Which of these steps are valid? Checking proposed lower bounds for the ²S energy of Cl¹⁴⁺

In Cl¹⁴⁺, N = 3 electrons move around a fixed nucleus of charge Z = 17. In atomic units their nonrelativistic Hamiltonian is H = Σ h_i + Σ 1/r_ij, with h = −½∇² − Z/r and the second sum over the 3 pairs. We bound E, the lowest energy with total spin S = 1/2, orbital angular momentum L = 0 and even parity, in the continuum and not just in a basis set. H conserves those and the z components of S and L, so we fix them all. States and levels of H always mean those of this sector. Working is shown rounded, but the final bounds have been verified in interval arithmetic from the exact integrals. Bounds on E are rounded outwards, and other bounds may be too. Some working uses unrounded values, so its last digits may not match, and a number printed as zero may only be small.

Shells and pairs
The levels of h are −Z²/2n², which is −144.5 for the K shell (1s) and −36.125 for the L shell (2s and 2p). Call everything orthogonal to them external, or X. There h ≥ −Z²/18 = −16.06. The lowest occupation of the shells is K²L, with a one-electron energy of −(9/8)Z² = −325.125. Its only ²S term comes from the configuration 1s² 2s. Call it Φ. Here are the hydrogenic pair states, with the mean number of pairs that Φ has in each.
pair | number | ⟨r₁₂⟩ | ⟨1/r₁₂⟩
1s² ¹S | 1 | 0.1287 | 10.62
1s2s ¹S | 1/2 | 0.3630 | 3.941
1s2s ³S | 3/2 | 0.3683 | 3.195

The upper bound
Summed over the pairs, the repulsion is 10.62 + (1/2)·3.941 + (3/2)·3.195 = 17.39, so the hydrogenic state has the energy −307.74. With Z − q in place of Z in its orbitals, it has −(9/8)(Z² − q²) + 1.023(Z − q). That is least at q = 0.455, and gives E ≤ −307.96. Hydrogenic orbitals with the separate charges 16.7 for 1s and 16 for 2s, made orthogonal in order of n, give E ≤ −308.05.

A valid lower bound to start from
Bazley's inequality says that 1/r₁₂ ≥ Π(Π r₁₂ Π)⁻¹Π for any projector Π on pair states. For each pair we may choose Π according to where the other electrons are, since that commutes with everything that acts on the pair. Take Π to project on the KK or KL pair states, whichever makes the number of K electrons 2, and Π = 0 if neither does. The resulting Hamiltonian conserves the occupation of the shells. With two K electrons, each pair within the K and L shells keeps a repulsion of 1/⟨r₁₂⟩. All other pairs keep nothing.

Φ keeps a repulsion of 7.771 + (1/2)·2.755 + (3/2)·2.715 = 13.22, which gives an energy of −311.90. Each other occupation that occurs in the sector has a floor under its energy.
occupation | one-electron energy ≥ | lowest term | repulsion kept | floor
K²X | −305.06 | 1s² ¹S | 7.77 | −297.28
KL² | −216.75 | – | 0 | −216.75
Of the remaining occupations that symmetry doesn't rule out, KLX has the lowest floor, −196.68.
So −311.91 ≤ E ≤ −308.05. Here, as exercises, are some proposals for other steps that a proof might take. We set them knowing the answers, and any of them may be wrong on purpose. An operator inequality has to hold in every state, so one test function can refute it, but only an argument can confirm it.

Proposal 1
For ψ = 1s2s ¹S, start from Bazley's inequality for a higher power, 1/r₁₂² ≥ |ψ⟩⟨ψ|/⟨r₁₂²⟩, and take the square root of both sides.
Check: The two sides don't commute, but powers between 0 and 1 preserve inequalities between positive operators all the same (Löwner and Heinz). So the step is valid. With ⟨r₁₂²⟩ = 0.156 it keeps 2.53, against 1/⟨r₁₂⟩ = 2.76.

Proposal 2
Suppose that an outer electron feels the screening potential 2/(r + 0.13). Make its levels exactly solvable, with 2/(r + 0.13) ≥ 0.8/r − 0.01/r².
Check: Multiplied by r²(r + 0.13), this says that 1.20r² − 0.0940r + 0.00130 ≥ 0. That needs 0.0940 to be at most 2√(1.20·0.00130) = 0.0790. So the step is false. At r = 0.0392 the two sides are 11.8 and 13.9.

Proposal 3
Raise the floor under external p electrons. Count the p orbitals χ with radial part r² exp(−6.8r) along with the K and L shells. Then every p orbital orthogonal to all of these has ⟨h⟩ ≥ −10.6.
Check: Made orthogonal to 2p, χ has the weight 0.880 in 3p, at −16.06, and 0.053 in 4p, at −9.03. The combination of those two that is orthogonal to χ has ⟨h⟩ = −(0.053·16.06 + 0.880·9.03)/0.933 = −9.43. In the other direction, an orbital orthogonal to χ has a weight of at most 1 − 0.880 in 3p, and the rest is at −9.03 or above. So ⟨h⟩ ≥ −9.88 is valid, and so is the step.

Proposal 4
Sharpen Bazley's inequality for the KL pairs of Φ, by letting a pair that leaves its shells attract with strength κ = 3.7. Those pairs now lose Δ = 1.31 of their repulsion, and the parts of ψ/r₁₂ that leave their shells have a total squared norm of σ² = 15.5. The Schur complement cuts the loss to 1/(1/Δ + κ/σ²) = 0.999. Since −297.28 − κ is still high enough, E ≥ −311.59.
Check: The inequality for each pair is right. But a state pays κ once for every pair whose removal leaves the same shells as removing one of those pairs from K²L. The lowest floor after paying is that of K²X, which has two such pairs, and falls to −297.28 − 2·3.7 = −304.68. That is still above the claim, so the result is valid, though its reason was incomplete.

Proposal 5
Let the pair state ψ = 1s2s ³S keep more, at the price of an attraction in every other pair state: 1/r₁₂ ≥ 2.74|ψ⟩⟨ψ| − κ(1 − |ψ⟩⟨ψ|), with κ = 1.
Check: This gives up 3.195 − 2.74 = 0.455 in ψ. Test it on f = [1 + c(r₁₂ − ⟨r₁₂⟩)]ψ, which keeps the electrons further apart and has ⟨ψ|f⟩ = 1. With u = ⟨r₁₂⟩⟨1/r₁₂⟩ − 1 = 0.177, its repulsion is ⟨1/r₁₂⟩ − 2cu + c²u⟨r₁₂⟩, and its weight outside ψ is c² times the variance of r₁₂, which is 0.0200. At the worst c, 2.08, we find that ψ must give up at least 0.177²/(0.177·0.368 + 1·0.0200) = 0.367. The step passes that test, but a test is no proof. For a sufficient condition, the Schur complement shows that it is enough to give up 1/(1/Δ + κ/σ²), where Δ = ⟨1/r₁₂⟩ − 1/⟨r₁₂⟩ = 0.480 and σ² = 2.29 is the variance of 1/r₁₂. That comes to 0.397, so the step is valid.

Proposal 6
Use Onsager's inequality, Σ 1/r_ij ≥ Σ (w∗σ)(r_i) − ½∫σ(w∗σ) − Nw(0)/2 for any charge σ, with w(r) = (1 − r/0.56)/0.14 for r < 0.56, and 0 beyond.
Check: This w is at most 1/r. The argument also needs the w-energy of the electrons minus σ to be nonnegative, so the Fourier transform of w must be nonnegative. Its transform is a positive multiple of (2 − 2 cos u − u sin u)/u⁴, where u = 0.56k. That is negative at k = 14, so the argument is false.